Classical spins with Kitaev terms on the triangular lattice, with J₁ and K₁

The infinite triangular lattice consists of the integer points (x, y), with metric R² = x² + xy + y². Each site has a classical unit vector S in three dimensions, and each pair of class 1 has the energy J₁ S·S′ + K₁ S_γS′_γ. For the separation (x, y) from S to S′, n is the shortest integer vector along (x + y, −x, −y), and γ is the axis on which n vanishes.

class | R² | example | pairs per site
1 | 1 | (0,0) to (1,0) | 3

Bound the ground-state energy per site, E₀, for (J₁, K₁) = (−1, 5), (−2, 1), (2, −5) and (3, 1).

Decimal bounds are rounded outwards (lower ones down, upper ones up). Gaps come from the printed bounds.

The Luttinger–Tisza method relaxes |S| = 1 on every site to ⟨|S|²⟩ = 1 on average. The energy is then a quadratic form in Fourier modes, so E₀ ≥ min λ(k), where λ is the lowest eigenvalue of Λ = ½ Σ M e^(ik·r), summed over the separations r, with M the matrix of a bond S·MS′. Here k·r = ux + vy. The nonzero upper entries are
Λ(x,x) = J₁(cos u + cos(u−v) + cos v) + K₁ cos(u−v)
Λ(y,y) = J₁(cos u + cos(u−v) + cos v) + K₁ cos v
Λ(z,z) = J₁(cos u + cos(u−v) + cos v) + K₁ cos u

Symmetric points of the zone, with some exact eigenvalues, are:
k₁ = (0°, 0°): 3J₁ + K₁ (×3)
k₂ = (180°, 0°): −J₁ − K₁ (×2), K₁ − J₁
k₃ = (−120°, 120°): (−3J₁ − K₁)/2 (×3)

For (−1, 5), the largest singular value of M is 4 in class 1, so term by term E₀ ≥ −3·4 = −12.
In floating point, λ = 2, −4, −1 at the symmetric points. The least found is −33/8, at k = (165.6°, 82.8°). A grid of N steps along each reciprocal period misses at most B(2π/N)²/8, where B sums bounds on Λ's second derivatives in those phases. With B = 10, the grids N = 8, 64, 8192 (refined only where needed, in interval arithmetic) have the least λ = −4, −4.1209, −33/8, and so prove E₀ ≥ −4.78, −4.1330, −4.1251. The eigenvector there is linearly polarized.
Noncoplanar spins, optimized in the 24-site cell with periods (4,0), (−3,6) (directions not listed), have energies per site, coupling by coupling, of (0.9494, −4.9588) and E ≤ −4.0094. So −4.1251 ≤ E₀ ≤ −4.0094. Relative to the size of the upper bound, the gaps were 199% (terms) and 2.9% (Luttinger–Tisza).

For (−2, 1), the largest singular value of M is 2 in class 1, so term by term E₀ ≥ −3·2 = −6.
Here λ = −5, 1, 5/2 at the symmetric points. The least found is −5, at k₁. With B = 8, the grids N = 8, 64, 8192 each have the least λ = −5, and so prove E₀ ≥ −5.62, −5.0097, −5.0001.
Parallel spins along (1,0,0) have energies (−6, 1) and E = −5. So −5.0001 ≤ E₀ ≤ −5. The gaps were 20% (terms) and 0.0020% (Luttinger–Tisza, all from the grid and rounding).

For (2, −5), the largest singular value of M is 3 in class 1, so term by term E₀ ≥ −3·3 = −9.
Here λ = 1, −7, −1/2 at the symmetric points. The least found is −7, at k₂. With B = 10, the grids N = 8, 64, 8192 each have the least λ = −7, and so prove E₀ ≥ −7.78, −7.013, −7.0001.
Collinear spins with periods (1,0), (−1,2), pointing along [0,0,−1] at (0,0); [0,0,1] at (0,1), have energies (−2, −5) and E = −7. So −7.0001 ≤ E₀ ≤ −7. The gaps were 29% (terms) and 0.0014% (Luttinger–Tisza, all from the grid and rounding).

For (3, 1), the largest singular value of M is 4 in class 1, so term by term E₀ ≥ −3·4 = −12.
Here λ = 10, −4, −5 at the symmetric points. The least found is −41/8, at k = (−112°, 112°). With B = 14, the grids N = 8, 64, 8192 have the least λ = −4.9497, −5.1245, −5.1250, and so prove E₀ ≥ −6.03, −5.142, −5.1251. The eigenvector there is linearly polarized.
Noncoplanar spins, optimized in the 26-site cell with periods (1,1), (13,−13) (directions not listed), have energies (−4.4577, −0.5875) and E ≤ −5.0452. So −5.1251 ≤ E₀ ≤ −5.0452. The gaps were 138% (terms) and 1.6% (Luttinger–Tisza).